Two qubits, and two modes with transverse coupling

With Pauli matrices X, Y, Z and untruncated oscillators a and b, in units of a's quantum,
H = 0.25(Z₁ + Z₂) + a†a + 1.5b†b + 0.5(X₁ − X₂)(a + a†) + 0.5X₁(b + b†).
Bound the ground energy E from below, by sums of squares and by constraints on the ground state's moments.

Bounds are rounded outwards (lower ones down, upper ones up). Gaps and percentages come from the printed numbers, unless stated otherwise.

H is real and commutes with Z₁Z₂(−1)^(a†a + b†b). A Ritz state with up to 12 quanta gives E ≤ −1.2596380, which is S ≈ 0.760 below the uncoupled level at −0.500. Dropping the squares A†A with A = 0.5(X₁ − X₂) + a and 1.5A†A with A = (1/3)X₁ + b leaves −2/3 + 0.25(Z₁ + Z₂) + 0.5X₁X₂, so E ≥ −1.3738, a gap of 0.15 S.

Any other squares A†A may be dropped too, if what remains acts on the qubits alone. Letting A combine a, a†, b, b† and qubit operators of the same symmetry gives −1.2839, closing 79% of that gap. Further terms in A, the best pair first, with the runners-up in brackets:
X₁X₂a and X₁X₂a†: −1.2672, 93% closed (in their place, the pair with Z₁Z₂a would reach about −1.2750 and that with Z₁a −1.2754).
Z₁b and Z₁b†: −1.2634, 97% closed (in their place, the pair with iY₁X₂b would reach about −1.2637 and that with X₁X₂b −1.2639).
Y₁Y₂a and Y₁Y₂a†: −1.2615, 98% closed (in their place, the pair with Z₁Z₂a would reach about −1.2615 and that with X₁X₂b −1.2625).
X₁X₂b and X₁X₂b†: −1.2607, 99% closed (in their place, the pair with Z₂b would reach about −1.2614 and that with iX₁Y₂b −1.2614).

Pruned and rounded, such a certificate is H = R + Σ Qᵢⱼvᵢ†vⱼ, with Q positive semidefinite and given by its lower triangle:
v = (X₁, iY₁, X₂, X₁Z₂, a, a†, b, X₁X₂a, X₁X₂a†),
Q = [0.838; −0.124, 0.056; −0.115, 0.002, 0.109; 0.124, 0.001, −0.002, 0.056; 0.374, −0.059, −0.123, 0.053, 0.385; 0.009, −0.059, 0.006, −0.053, 0, 0.115; 0.5, 0, 0, 0, 0, 0, 1.5; −0.374, 0.053, 0.123, −0.059, −0.112, 0, 0, 0.385; −0.009, −0.053, −0.006, −0.059, 0, 0.112, 0, 0, 0.115].
Expanding reproduces H's terms with oscillators, here up to adjoints:
X₁a: 0.374 + 0.009 + 0.123 − 0.006 = 0.5
X₂a: −0.374 − 0.009 − 0.123 + 0.006 = −0.5
X₁b: 0.5
a†a: 0.385 + 0.115 + 0.385 + 0.115 = 1
b†b: 1.5
iY₁a: 0.059 − 0.059 = 0
iY₂a: −0.059 + 0.059 = 0
X₁Z₂a: 0.053 − 0.053 = 0
Z₁X₂a: −0.053 + 0.053 = 0
X₁X₂a†a: −2·0.112 + 2·0.112 = 0
What remains is R = −1.289 + 0.002(Z₁ + Z₂) + 0.006X₁X₂ + 0.002Z₁Z₂, whose lowest eigenvalue gives E ≥ −1.297. This short version closes 67% of the first gap.

Allowing every A that is linear in the oscillators is the same as minimizing ⟨H⟩ over moments of degree 2 with all ⟨A†A⟩ ≥ 0, and gives −1.26001. An eigenstate also has ⟨[H, O]⟩ = 0, which that optimum violates. Of the most violated cases, these four gain most, with shares from unrounded bounds:
[H, X₁Z₂a] = −0.5Z₂ + 0.5iX₁Y₂ − X₁Z₂a + 0.5iY₁Z₂a + i(X₁Y₂a² + X₁Y₂a†a) has the mean −0.0063. Imposed alone, it closes 4.5% of what is left.
[H, Z₁X₂a] = 0.5Z₁ − 0.5iY₁X₂ − Z₁X₂a + 0.5iZ₁Y₂a − i(Y₁X₂a² + Y₁X₂a†a + Y₁X₂ab + Y₁X₂b†a) has the mean −0.0055. Imposed alone, it closes 2.6% of what is left.
[H, iY₂a] = 0.5Z₂ − 0.5iX₁Y₂ + 0.5X₂a − iY₂a + Z₂a² + Z₂a†a has the mean −0.0063. Imposed alone, it closes under 1% of what is left.
[H, X₁X₂b²] = −X₂b − 3X₁X₂b² + 0.5i(X₁Y₂b² + Y₁X₂b²) has the mean −0.0048. Imposed alone, it closes under 1% of what is left.
A ground state has ⟨O†[H, O]⟩ ≥ 0 as well, since O cannot lower its energy. The cases that limit the fourth moments are
O = a²: ⟨X₁a†²a − X₂a†²a + 2a†²a²⟩ ≤ 0.
O = ab: ⟨0.5(X₁a†b†a + X₁a†b†b − X₂a†b†b) + 2.5a†b†ab⟩ ≤ 0.
O = b²: ⟨X₁b†²b + 3b†²b²⟩ ≤ 0.

In the table O runs over the products whose commutator fits the degree, and ⟨Oᵢ†[H, Oⱼ]⟩ is a positive matrix. A row keeps the bound from a subset of its constraints if that came out higher.
constraints | moments | lower bound | gap/S | time
degree 2: squares | 65 | −1.26001 | 4.9e-4 | 20 ms
and [H, O] | 65 | −1.25985 | 2.8e-4 | 20 ms
and O†[H, O] | 65 | −1.25984 | 2.7e-4 | 60 ms
degree 4: squares alone | 291 | −1.26001 | 4.9e-4 | 0.3 s
and O†[H, O] for O = a², ab, b² | 291 | −1.259650 | 1.6e-5 | 0.2 s
and [H, O] | 291 | −1.2596436 | 7.4e-6 | 0.3 s
and O†[H, O] | 291 | −1.2596436* | 7.4e-6 | 1 s
*Proved, but the solver was too inaccurate to tell whether these constraints give more.
Squares of degree 4 alone gain nothing, as their quartic terms cannot cancel. The solver's residuals are bounded with the ground state's ‖aᵏψ‖ ≤ 1 and ‖bᵏψ‖ ≤ (1/3)ᵏ, which follow from taking those powers for O. Maximizing ⟨H⟩ under the last row's constraints gives E ≤ −1.2596380 with no trial state.

With ⟨H⟩ held below the Ritz bound, the sixth row encloses these moments of the equal mixture of ground states:
moment | first row's optimum (uncertified) | proved
⟨Z₁⟩ | −0.341 | [−0.3388, −0.3385]
⟨Z₂⟩ | −0.391 | [−0.3920, −0.3917]
⟨X₁a⟩ | −0.874 | [−0.8746, −0.8743]
⟨X₂a⟩ | 0.868 | [0.8672, 0.8674]
⟨X₁b⟩ | −0.311 | [−0.3111, −0.3109]
⟨a²⟩ | 0.871 | [0.8707, 0.8710]
⟨a†a⟩ | 0.828 | [0.8277, 0.8281]
⟨b†b⟩ | 0.099 | [0.0985, 0.0986]